Raising a 2-RDM bound without knowing the answer: 6 electrons in 7 orbitals of diazomethane with its C–H5 bond stretched to 1.65 Å

Diazomethane (CH₂N₂, SMILES C=[N+]=[N-], with its heavy atoms numbered from the left), with its C–H5 bond stretched from 1.07 to 1.65 Å. Bond lengths in Å: N2–N3 1.13; C–H4 1.07. We keep 6 electrons in 7 localized RHF/cc-pVDZ orbitals, and freeze the other 16. Filled in the mean field: 1 = σ(C–H4), 2 = π(N2–N3), 3 = σ(C–H5). Empty: 4 = σ*(C–H5), 5 = σ*(C–H4), 6 = outer σ(C–H4), 7 = outer σ(H4–C–H5). Outer orbitals lie beyond the valence shells.

H = Σ h_pq E_pq + ½ Σ (pq|rs)(E_pq E_rs − δ_qr E_ps), where E_pq = a_p†a_q + b_p†b_q, and a and b annihilate up and down electrons. Our bounds are for this finite model, defined by these rounded integrals, with h_pq = h_qp, (pq|rs) = (qp|rs) = (rs|pq) and all others zero. Repulsion integrals under 15 were replaced by their mean field. All energies are in millihartree.
h11 = −2580, h22 = −1962, h33 = −2143, h44 = −1797, h55 = −1625, h66 = −1221, h77 = −1027, h13 = −107, h14 = −37, h15 = −211, h16 = 168, h17 = 90, h34 = −283, h35 = −47, h36 = 47, h37 = −166, h45 = −57, h46 = −30, h47 = −66, h56 = 66, h57 = 45, h67 = 5
(11|11) = 704, (11|22) = 222, (11|33) = 351, (11|44) = 371, (11|55) = 644, (11|66) = 483, (11|77) = 385, (22|22) = 578, (22|33) = 209, (22|44) = 211, (22|55) = 218, (22|66) = 199, (22|77) = 205, (33|33) = 526, (33|44) = 523, (33|55) = 347, (33|66) = 365, (33|77) = 420, (44|44) = 560, (44|55) = 368, (44|66) = 366, (44|77) = 419, (55|55) = 645, (55|66) = 450, (55|77) = 366, (66|66) = 417, (66|77) = 347, (77|77) = 382
(13|13) = 16, (14|14) = 20, (15|15) = 148, (16|16) = 69, (17|17) = 37, (34|34) = 159, (35|35) = 17, (36|36) = 30, (37|37) = 66, (45|45) = 19, (46|46) = 22, (47|47) = 37, (56|56) = 27, (67|67) = 19
(11|14) = −20, (11|15) = 21, (11|16) = −133, (11|17) = −75, (11|34) = 111, (11|35) = 34, (11|37) = 30, (11|67) = 40, (22|15) = 26, (22|34) = 38, (22|45) = −15, (33|13) = 30, (33|14) = 28, (33|15) = 69, (33|16) = −18, (33|36) = −47, (33|37) = 105, (33|67) = −36, (44|13) = 25, (44|14) = 25, (44|15) = 82, (44|16) = −29, (44|36) = −54, (44|37) = 99, (44|67) = −34, (55|14) = −18, (55|16) = −112, (55|17) = −54, (55|34) = 111, (55|35) = 30, (55|37) = 30, (55|67) = 32, (66|15) = 20, (66|16) = −50, (66|17) = −40, (66|34) = 60, (66|35) = 16, (66|37) = 43, (77|15) = 30, (77|16) = −35, (77|17) = −17, (77|36) = −25, (77|37) = 69
(13|14) = 17, (13|15) = 21, (13|37) = 15, (15|34) = 40, (15|35) = −16, (15|36) = −16, (15|37) = 18, (15|45) = −15, (15|56) = −33, (16|17) = 25, (16|34) = −25, (16|67) = −18, (34|46) = −43, (34|47) = 36, (36|37) = −18, (37|67) = −18, (46|47) = −16

We want a good lower bound on the energy E of the lowest singlet, and will compare with a trial state only at the end. The variational 2-RDM (two-electron reduced density matrix) lower bound, or bootstrap, is a semidefinite program. Its unknowns are the one- and two-body moments (expectation values), and it minimizes ⟨H⟩ under conditions that the true state meets. The moments that it finds, the minimizer, need not be those of any state. They can be taken real, and averaged over spin rotations and the changes of orbitals' signs that leave H unchanged. We start with the sum rules ⟨N⟩ = 6, ⟨E_pq N⟩ = 6⟨E_pq⟩ and ⟨S²⟩ = 0, and with ⟨O†O⟩ ≥ 0 for every O that removes two electrons (the P condition), adds two (Q) or moves one (G). At each step we try further conditions, going on to larger ones, up to a limit, if none gains much. We shortlist them by their results, and from that list keep the cheapest that gains at least half as much as the best.

For orbital 1, say, α1 = a1†a1, β1 = b1†b1, α1′ = 1 − α1, n1 = E11, m1 = 2 − n1, and S1 is its spin. Numbers are computed in floating point unless they are called proved. Proved bounds are rounded outwards. Unproved energies and gains can be off by 1 in their last digit, as we round them so that they add up. Working uses the printed numbers, an expectation value given without working uses the unrounded moments, and a 0 may be a small number rounded.

Step 1. P, Q and G give −8520.692. We show a few of the moments, rounded, in units of 10⁻⁴.
moment | meaning | minimizer
m3 | holes in σ(C–H5) | 765
n4 | electrons in σ*(C–H5) | 730
m1 | holes in σ(C–H4) | 192
m3n4 | holes in σ(C–H5) times electrons in σ*(C–H5) | 1435
m1n5 | holes in σ(C–H4) times electrons in σ*(C–H4) | 297
m1m3 | holes in σ(C–H4) times holes in σ(C–H5) | 117
S3·S4 | spin correlation of σ(C–H5) and σ*(C–H5) | −13
S1·S5 | spin correlation of σ(C–H4) and σ*(C–H4) | −12
S3·S5 | spin correlation of σ(C–H5) and σ*(C–H4) | −5
E43² | a pair from σ(C–H5) to σ*(C–H5) | −3649
E51² | a pair from σ(C–H4) to σ*(C–H4) | −1590
E51E43 | electrons from σ(C–H4) to σ*(C–H4) and from σ(C–H5) to σ*(C–H5) | −774

Erdahl's T1 condition is ⟨O†O + OO†⟩ ≥ 0 for any sum O of products of three annihilators. The three-body terms cancel. T2 is like T1, but for products of a creator followed by two annihilators. The negative eigenvalues of the whole T1 matrix, over spin orbitals, add up to −159 in those units, with most weight on products of the orbitals 334 (11%), 134 (11%), 115 (10%) and 344 (7%). Those of T2 add up to −1358, led by 3†15 (5%), 1†34 (4%), 5†34 (4%) and 4†34 (3%).

To find the numbered tests, we scan thousands of simple inequalities at the minimizer, and pick a few that it breaks, favouring short ones with a large estimated gain.

(1) This tests the amplitude for moving a pair from outer σ(C–H4) to outer σ(H4–C–H5) with the T2 operators u = b7†a3a7, v = b6†a3a7 and w = b7†a3a6, writing (u,v) for ⟨u†v + vu†⟩.
(u,u) = ⟨α3α7β7′ + α3′α7′β7⟩ = ⟨α7 − α3′α7 + α3′β7 − α7β7⟩ = 0
(v,v) = ⟨α3β6′α7 + α3′β6α7′⟩ = ⟨α7 + α3′β6 − α3′α7 − β6α7⟩ = 10
(w,w) = ⟨α3α6β7′ + α3′α6′β7⟩ = ⟨α6 − α3′α6 + α3′β7 − α6β7⟩ = 15
(u,v) = ⟨b7†b6α3′ − b7†b6α7⟩ = 0
(u,w) = ⟨a7†a6 − a7†a6α3′ − a7†a6β7⟩ = 2
(v,w) = ⟨−a7†b7†b6a6⟩ = −11
For O = 3u − v − w, (O,O) = 9(0) + 10 + 15 − 6(0) − 6(2) + 2(−11) = −9, which is impossible.

Braces limit O to some orbitals. Three sets in braces give the orbitals for each of O's three factors. Doublet or quartet limits O to that spin. We can ask that a few orbitals have a positive reduced density matrix, with only the electron numbers and spins that the other orbitals can complete. Its higher moments are new unknowns, shared with any other condition on those orbitals.
A condition's cost is its number of Lagrange multipliers: one for an equation or inequality, and r(r + 1)/2 for each spin block with r rows, which makes 3724 for P, Q and G. Its least eigenvalue is that of its matrix at the current minimizer, in the moments' units, with a row for each distinct product of operators. Its gain is the rise in the bound when we add it and solve again. A density matrix has a row for each allowed state. Higher moments are chosen to make the least eigenvalue as large as possible, even where kept conditions share them.
To search for good orbitals for a type of condition, we estimate the gains of many choices, solve with up to three of the most promising, and list the best. Other candidates may just take the orbitals of a numbered test. In all we solve with 30 conditions, and list 12. From a long list like this one we also drop some at random, but never the best of all.
condition | cost | least eigenvalue | gain
T2 on {6,7}†{3}{6,7} | 46 | −0.87 | 0.023
quartet T1 on {1,2,3,4,5} | 55 | −0.85 | 0.007
T2 on {1,4}†{1}{3,5,6} | 99 | −4.0 | 0.024
density matrix of {1,3,4} | 105 | −0.77 | 0.162
T2 on {3,6,7} | 423 | −0.95 | 0.027
T1 on {1,3,5,6,7} | 875 | −8.3 | 0.288
T2 on {1,3,4,5,6}†{1,3,4}{1,3,4} | 1155 | −12 | 0.165
T1 on {1,3}{1,4,5,6,7}{1,4,5,6,7} | 1171 | −10 | 0.242
density matrices of {1,3,4,5} and {1,3,4,7} | 1804 | −0.52 | 0.797
T1 on {1,3,4,5,6,7} | 2695 | −14 | 0.781
quartet T2 on {1,3,4,5,6}†{1,3,4,5,6}{3,4,5,6,7} | 2850 | −16 | 0.869
T2 on {1,3,4,5,6}†{1,3,5}{1,4,5} | 2950 | −19 | 0.302
We keep the density matrices of {1,3,4,5} and {1,3,4,7}, and the bound rises to −8519.895.

Step 2. From here on we mostly pick moments that have changed a lot, or that a test below depends on.
moment | meaning | last minimizer | minimizer
m1m3 | holes in σ(C–H4) times holes in σ(C–H5) | 117 | 54
m1n4 | holes in σ(C–H4) times electrons in σ*(C–H5) | 92 | 44
m3n5 | holes in σ(C–H5) times electrons in σ*(C–H4) | 87 | 47
E54² | a pair from σ*(C–H5) to σ*(C–H4) | 103 | 46
E63E73 | electrons from σ(C–H5) to outer σ(C–H4) and from σ(C–H5) to outer σ(H4–C–H5) | 95 | 132

The negative eigenvalues of T1 add up to −48, led by 116 (9%), 334 (9%), 115 (9%) and 136 (7%). Those of T2 add up to −446, led by 6†36 (3%), 6†45 (3%), 4†34 (3%) and 4†16 (3%).

T2′ extends T2 by letting each of its two squares add its own single annihilators, on any of the same orbitals, to O. Three-positivity is ⟨O†O⟩ ≥ 0 for every O with terms of degree one and three, with the three-body moments as new unknowns.
We solve with 19 conditions, and list 11.
condition | cost | least eigenvalue | gain
density matrices of {1,5,6}, {1,6,7}, {3,4,6} and {3,6,7} | 420 | −0.11 | 0.108
T2 on {4,5,6,7}†{1,3}{6,7} | 664 | −1.3 | 0.070
T1 on {5,6,7}{1,3,5,6}{1,3,5,7} | 796 | −2.7 | 0.084
density matrix of {1,3,6,7} | 902 | −0.05 | 0.316
three-positivity on {3,6,7} | 1094 | −0.29 | 0.036
quartet T2 on {1,3,4,5,6}†{1,3,4,5,6}{3,4,5,6,7} | 2850 | −4.2 | 0.371
three-positivity on {1,3,6,7} | 5732 | −2.8 | 0.300
all of T1 | 6958 | −4.3 | 0.337
T2′ on {1,3,4,5,6}†{1,3,4,5}{1,3,4,6} | 9150 | −11 | 0.289
T2 on {1,3,4,5,6,7}†{1,3,4,5}{1,3,4,5,6,7} | 22098 | −8.3 | 0.719
T2′ on {1,3,4,5,6,7}†{1,3,4,6}{1,3,4,5,7} | 23271 | −12 | 0.766
We keep T2 on {1,3,4,5,6,7}†{1,3,4,5}{1,3,4,5,6,7}, and the bound rises to −8519.176.

Step 3.
moment | meaning | last minimizer | minimizer
m1m3 | holes in σ(C–H4) times holes in σ(C–H5) | 54 | 45
m1n6 | holes in σ(C–H4) times electrons in outer σ(C–H4) | 55 | 46
m3n6 | holes in σ(C–H5) times electrons in outer σ(C–H4) | 31 | 20
E51E34 | electrons from σ(C–H4) to σ*(C–H4) and from σ*(C–H5) to σ(C–H5) | 200 | 188
E61E71 | electrons from σ(C–H4) to outer σ(C–H4) and from σ(C–H4) to outer σ(H4–C–H5) | −186 | −214

The negative eigenvalues of T1 add up to −2, led by 115 (40%), 247 (15%), 116 (13%) and 334 (10%). Those of T2 add up to −14, led by 1†11 (4%), 5†16 (4%), 1†15 (3%) and 5†17 (3%).

condition | cost | least eigenvalue | gain
all of T1 | 6958 | −0.52 | 0.017
three-positivity on {1,3,4,6,7} | 21330 | −0.86 | 0.048
T2′ on {1,3,4,5,6,7}†{1,3,4,6}{1,3,4,5,7} | 23271 | −1.1 | 0.055
We keep three-positivity on {1,3,4,6,7}, and the bound rises to −8519.128.

We stop here, as the conditions' gains have become small next to their total so far.

How much is still missing? The bound has risen by 1.564, while the sum of T2's negative eigenvalues, in units of 10⁻⁴, has gone from −1358 to −10. But that sum can't see what T2 itself misses, so a small one doesn't mean a small gap. To know, we need an upper bound.
A configuration lists the number of electrons in each orbital. The upper bound comes from a trial state, here the lowest singlet eigenvector, at −8519.040. Its main configurations, with their weights rounded down, are 2220000 95.3%, 2202000 3.4%, 0220200 0.59%, 1211100 0.13%, 0220020 0.07%, 2200002 0.07%. So the gap was 1.652 and is now 0.088, with 95% of it closed.

These three additions cost 45232. Leaving out each addition in turn would lose 0.006, 0.222 and 0.048. For comparison, P, Q and G would leave 0.871 with all of T1 at a cost of 6958, or 0.017 with all of T2′ at a cost of 74781.

For the conditions that we kept, the Lagrange multipliers write H as a constant plus terms with nonnegative expectation values (a sum-of-squares certificate, too long to print). Rounding them and the trial state, checking in exact arithmetic and rounding the result outwards proves −8519.129 ≤ E ≤ −8519.039.
Evaluating the certificate in the trial state shows where the remaining gap is, rounded so as to add up: 0.001 in P, 0.019 in Q, 0.030 in G, 0.003 in the density matrices of {1,3,4,5} and {1,3,4,7}, 0.031 in T2 on {1,3,4,5,6,7}†{1,3,4,5}{1,3,4,5,6,7} and 0.004 in three-positivity on {1,3,4,6,7}.